When does the ion-sphere potential first bind in the s wave? Pointwise and averaged bounds

Take H = −∇² − g v(r) (ħ = 1, mass ½) in the continuum in three dimensions, with v(r) = 1/r − 3/2 + r²/2 for r < 1 and v = 0 beyond. Bound states with ℓ = 0 appear at g = g₁, g₂, …. Write the radial function at zero energy as f, and bound g₁ by iterating from f₀ = 1. Compare the start 1 − r²/3, and the case of ℓ = 1.

Bounds are rounded outwards (lower ones down, upper ones up), and Temple's parameter ρ is rounded down. Errors and gaps come from the printed numbers.

Let h = Gf be the bounded solution of −h″ − 2h′/r = v f on r ≤ 1 with h′(1) = −h(1), which joins on to the radial function 1/r outside. G has a positive kernel and eigenvalues 1/gⱼ, so g₁ lies between the extremes of f/Gf for any positive f (Collatz–Wielandt). Put fₙ₊₁ = Gfₙ.

v f₀ = 1/r − 3/2 + r²/2
f₁ = 3/8 − r/2 + r²/4 − r⁴/40
f₀/f₁ has its minimum 1/(3/8) = 8/3 ≈ 2.6667 at r = 0, and has its maximum 1/(1/10) = 10 at r = 1. Indeed f₀ − (8/3)f₁ = r(20 − 10r + r³)/15 ≥ 0.
v f₁ = 3/(8r) − 17/16 + r − 3r²/16 − 11r³/40 + 13r⁴/80 − r⁶/80
f₂ = 967/9600 − 3r/16 + 17r²/96 − r³/12 + 3r⁴/320 + 11r⁵/1200 − 13r⁶/3360 + r⁸/5760
f₁/f₂ has its minimum (3/8)/(967/9600) = 3600/967 ≈ 3.7229 at r = 0, and has its maximum (1/10)/(11/504) = 252/55 ≈ 4.5818 at r = 1.
v f₂ = 967/(9600r) − 2167/6400 + 11r/24 − 1911r²/6400 + 13r³/320 + 803r⁴/9600 − 83r⁵/1400 + 47r⁶/4480 + 137r⁷/28800 − 59r⁸/26880 + r¹⁰/11520
f₃ = 503681/20321280 − 967r/19200 + 2167r²/38400 − 11r³/288 + 1911r⁴/128000 − 13r⁵/9600 − 803r⁶/403200 + 83r⁷/78400 − 47r⁸/322560 − 137r⁹/2592000 + 59r¹⁰/2956800 − r¹²/1797120
f₂/f₃ has its minimum (967/9600)/(503681/20321280) = 10234728/2518405 ≈ 4.0640 at r = 0, and has its maximum (11/504)/(369197/72072000) = 1573000/369197 ≈ 4.2606 at r = 1. Then f₄ is found in the same way, but not written out.

G is symmetric, so aᵢ₊ⱼ = ∫₀¹ r² v fᵢ fⱼ dr depends only on i + j, and each aₖ/aₖ₊₁ is a Rayleigh quotient above g₁.
a₀ = 1/2 − 1/2 + 1/10 = 1/10 = 0.1
a₁ = 3/16 − 17/48 + 1/4 − 3/80 − 11/240 + 13/560 − 1/720 = 11/504 ≈ 0.02182540, a₀/a₁ = 252/55 ≈ 4.581818
a₂ = 369197/72072000 ≈ 0.005122613, a₁/a₂ = 1573000/369197 ≈ 4.260598
a₃ ≈ 0.001218163, a₂/a₃ = 25105396/5970091 ≈ 4.205195
a₄ ≈ 0.0002904769, a₃/a₄ ≈ 4.193666

Temple's inequality needs a number ρ ≤ g₂. Here Tr G = ∫₀¹ r v dr = 3/8 = 0.375, so g₁ ≤ a₁/a₂ ≤ 4.261 gives g₂ ≥ 1/(3/8 − 1/4.261) ≥ 7.12. With ρ = 7.12, g₁ ≥ (ρaₖ₊₁ − aₖ)/(ρaₖ₊₂ − aₖ₊₁) if the numerator is positive, and k = 0 gives about 0.0553968/0.0146476. The row for fₙ gives the extremes of fₙ₋₁/fₙ, and then Temple's lower and Rayleigh's upper bound from the unrounded moments up to a₂ₙ, each pair with its relative gap.

iterate | least ratio | greatest | gap/g₁ | Temple | Rayleigh | gap/g₁
f₁ | 2.66 | 10.00 | 175% | 3.78 | 4.261 | 11%
f₂ | 3.72 | 4.59 | 21% | 4.177 | 4.1937 | 0.40%
f₃ | 4.06 | 4.261 | 4.8% | 4.18971 | 4.19055 | 0.020%
f₄ | 4.158 | 4.206 | 1.1% | 4.190336 | 4.1903801 | 0.0011%

A validated node count gives 4.19037108 < g₁ < 4.19037109, and g₂ ≈ 18.24. Measured from the middle of that interval, the last step divided the least ratio's error by 4.0 and Rayleigh's by 20. Knowing g₂ ≥ 18.2 would raise Temple's bound at f₂ to 4.19021, and cut its error from 0.32% to 0.0038%.

Starting instead from f₀ = 1 − r²/3:
v f₀ = 1/r − 3/2 − r/3 + r² − r⁴/6
f₁ = 13/36 − r/2 + r²/4 + r³/36 − r⁴/20 + r⁶/252
f₀/f₁ has its minimum 1/(13/36) = 36/13 ≈ 2.7692 at r = 0, and has its maximum (2/3)/(13/140) = 280/39 ≈ 7.1795 at r = 1. Indeed f₀ − (36/13)f₁ = r(1890 − 1400r − 105r² + 189r³ − 15r⁵)/1365 ≥ 0.
v f₁ = 13/(36r) − 25/24 + r − r²/6 − 41r³/120 + r⁴/5 + r⁵/56 − 13r⁶/420 + r⁸/504
f₂ = 11269/117600 − 13r/72 + 25r²/144 − r³/12 + r⁴/120 + 41r⁵/3600 − r⁶/210 − r⁷/3136 + 13r⁸/30240 − r¹⁰/55440
f₁/f₂ has its minimum (13/36)/(11269/117600) = 127400/33807 ≈ 3.7685 at r = 0, and has its maximum (13/140)/(2741/133056) = 61776/13705 ≈ 4.5076 at r = 1.
a₀ = 1/2 − 1/2 − 1/6 + 3/10 + 1/54 − 1/14 + 1/162 = 491/5670 ≈ 0.08659612
a₁ = 21031/1081080 ≈ 0.01945369, a₀/a₁ = 280852/63093 ≈ 4.451397
a₂ ≈ 0.004586641, a₁/a₂ ≈ 4.241382
So a₁/a₂ gives g₁ ≤ 4.242, an error of 1.2% instead of 1.7%, and f₁/f₂ lies between 3.76 and 4.51, a gap of 18% instead of 21%.

For ℓ = 1, the radial function is r f, −h″ − 4h′/r = v f with h′(1) = −3h(1), and aᵢ₊ⱼ = ∫₀¹ r⁴ v fᵢ fⱼ dr. From f₀ = 1:
v f₀ = 1/r − 3/2 + r²/2
f₁ = 1/8 − r/4 + 3r²/20 − r⁴/56
f₀/f₁ has its minimum 1/(1/8) = 8 at r = 0, and has its maximum 1/(1/140) = 140 at r = 1. Indeed f₀ − 8f₁ = r(70 − 42r + 5r³)/35 ≥ 0.
v f₁ = 1/(8r) − 7/16 + 21r/40 − 13r²/80 − r³/7 + 57r⁴/560 − r⁶/112
f₂ = 25/2688 − r/32 + 7r²/160 − 7r³/240 + 13r⁴/2240 + r⁵/280 − 19r⁶/10080 + r⁸/9856
f₁/f₂ has its minimum (1/8)/(25/2688) = 336/25 = 13.44 at r = 0, and has its maximum (1/140)/(5/22176) = 792/25 = 31.68 at r = 1.
a₀ = 1/4 − 3/10 + 1/14 = 3/140 ≈ 0.02142857
a₁ = 1/32 − 7/80 + 7/80 − 13/560 − 1/56 + 19/1680 − 1/1232 = 5/7392 ≈ 0.0006764069, a₀/a₁ = 792/25 = 31.68
a₂ = 373/13453440 ≈ 0.00002772525, a₁/a₂ = 9100/373 ≈ 24.39678
a₃ ≈ 1.2350955×10⁻⁶, a₂/a₃ ≈ 22.44786
a₄ ≈ 5.6796200×10⁻⁸, a₃/a₄ ≈ 21.74609
Tr G³ = 101/862400 ≈ 0.00011712 and g₁ ≤ a₁/a₂ ≤ 24.4 allow ρ = 27.4. Temple's quotient at f₂ is about (6.11637×10⁻⁶)/(3.21120×10⁻⁷), so the moments give 19.0 ≤ g₁ ≤ 21.75, while f₁/f₂ lies between 13.4 and 31.7. These gaps are 13% and 86% of the node count's g₁ ≈ 21.24.